Uncertainty principles compared for a three-term power-law potential in three dimensions

A particle in three dimensions has H = −∇² + V with V = r³/4 + 9r² − 16/r (ħ²/2m = 1). E₀ is its lowest energy with angular momentum ℓ = 3. Find which inequalities for the kinetic energy T bound E₀, and how well.

Bounds are rounded outwards (lower ones down, upper ones up). Gaps and percentages come from the rounded numbers as printed.

Writing ψ = r³Yf(r), with Y a spherical harmonic, makes f a radial function in 9 dimensions, with ∇²f = f″ + 8f′/r and weight r⁸.

The radial field r^q has divergence (q + 8)r^(q − 1), so Cauchy–Schwarz gives 4T⟨r^(2q)⟩ ≥ (q + 8)²⟨r^(q − 1)⟩². The power means ⟨r^k⟩^(1/k) grow with k.

Hardy, q = −1. T ≥ (49/4)⟨1/r²⟩, so H ≥ U = r³/4 + 9r² − 16/r + 49/(4r²), and
  r²(U − 2053/448) = r⁵/4 + 9r⁴ − 2053r²/448 − 16r + 49/4 = (r − 7/8)²(r³/4 + 151r²/16 + 4179r/256 + 893015/57344) + (68025/57344)(r − 21/40)² ≥ 0
gives E₀ ≥ 2053/448 > 4.58.

Coulomb, q = 0. With s = 1/⟨1/r⟩, T ≥ 16/s², while ⟨r³⟩ ≥ s³, ⟨r²⟩ ≥ s² and ⟨1/r⟩ = 1/s. So ⟨H⟩ ≥ F = s³/4 + 9s² − 16/s + 16/s², and
  s²(F − 73/8) = s⁵/4 + 9s⁴ − 73s²/8 − 16s + 16 = (s − 1)²(s³/4 + 19s²/2 + 75s/4 + 7/8) + 18(s − 11/12)² ≥ 0
gives E₀ ≥ 73/8 > 9.12.

Heisenberg, q = 1. With s = √⟨r²⟩, T ≥ 81/(4s²). But ⟨1/r⟩ ≥ 1/s points the wrong way for −16/r, so the minimum of s³/4 + 9s² − 16/s + 81/(4s²), about 13.34, is not shown to be a bound. Numerically it lies above E₀.

Sharing T. A share α holds off the attraction, as αT − 16⟨1/r⟩ ≥ −4/α by q = 0, and the rest uses q = 1, with s = √⟨r²⟩ and T ≥ 81/(4s²). The best share is near 0.46. For α = 7/16 the rest is at least F = s³/4 + 9s² + 729/(64s²), and
  s²(F − 41/2) = s⁵/4 + 9s⁴ − 41s²/2 + 729/64 = (s − 21/20)²(s³/4 + 205700s²/21609 + 6750s/343 + 2025/196) + 5029s⁴/864360 + 58211s³/1646400 ≥ 0
gives E₀ ≥ −64/7 + 41/2 = 159/14 > 11.35.

Upper bound. The mean energy of any trial state is at least E₀. The state f = e^(−a²r²/2) has ⟨rⁿ⁺²⟩/⟨rⁿ⟩ = (n + 9)/(2a²) and ⟨r⟩ = 128/(35√π·a), and kinetic energy 9a²/2. So ⟨H⟩ = 9a²/2 + 32/(7√π·a³) + 81/(2a²) − 512a/(35√π), which has a minimum near a = 2.04, and a = 2 gives E₀ ≤ 18 + 4/(7√π) + 81/8 − 1024/(35√π) < 11.95.

So 11.35 ≤ E₀ ≤ 11.95, a gap of 3.2% of the kinetic energy (18.8). Numerically (uncertified) E₀ ≈ 11.776. On the same scale the lower bounds 4.58, 9.12 and 11.35 miss it by 38%, 14% and 2.3%, and the upper by 0.93%.